Frustrating spins 1 on a 6-site fragment of the triangular lattice

All 6 sites have spin s = 1. H = Σ J Sᵢ·Sⱼ over 7 bonds:
J = 1 on 1–2, 2–3, 2–4, 3–5, 4–5, 5–6
J = x on 2–5
As x rises from 0, bound the first point x* at which the ground state's total spin changes.

Bounds are rounded outwards (lower ones down, upper ones up), and the intercepts and slopes of the states' lines are rounded up.

Write H = A + xB. For x ≤ 0, Lieb–Mattis applies to the sublattices {1,3,4,6} and {2,5}, of spins 4×1 = 4 and 2×1 = 2, so S = 2. Let E be the lowest energy with S = 2, and F that of the other 6 sectors. Certified diagonalization (<0.1 s) gives, at x = 0:
S | multiplets | energy ≥ | slope ⟨B⟩ ≤
0 | 15 | −6.395 | 0.785
1 | 36 | −7.185 | 0.777
2 | 40 | −7.884 | 0.869
3 | 29 | −5.610 | 0.940
4 | 15 | −2.584 | 0.975
5 | 5 | 1.267 | 1.001
The one sector left out has energy ≥ 5.999.

Split B into solvable pieces:
  S₂·S₅ ≥ −1×(1 + 1) = −2
So B ≥ −2. By Weyl, F ≥ −7.185 − 2x while E's state at x = 0 gives E ≤ −7.883 + 0.869x, so x* ≥ 0.698/2.869 ≥ 0.243.

E and F are concave, so they lie above their chords and below their states' lines ⟨A⟩ + x⟨B⟩. The spin holds while one of E's lines is under F's chords, and has changed once one of F's lines is under E's chords.
x = 2: E ≥ −7.078 with line −5.851 − 0.612x, and F ≥ −6.77 (S = 1) with line −5.325 − 0.721x.
  −7.883 + 0.869x minus F's chord is −0.698 at 0 and 0.625 at 2, so x* ≥ 2×0.698/1.323 ≥ 1.05.
x = 1: E ≥ −7.125 with line −7.694 + 0.57x, and F ≥ −6.585 (S = 1) with line −6.91 + 0.327x.
  [1, 2] is safe: at worst, where two of E's lines meet at 1.843/1.182, −6.805 < −6.689.

So S = 2 for every x up to 2, and x* is larger, if it exists. Classical spins start to cant near 1.00. Further diagonalization finds a ground state with S = 2 at x = 3, 5 and 10.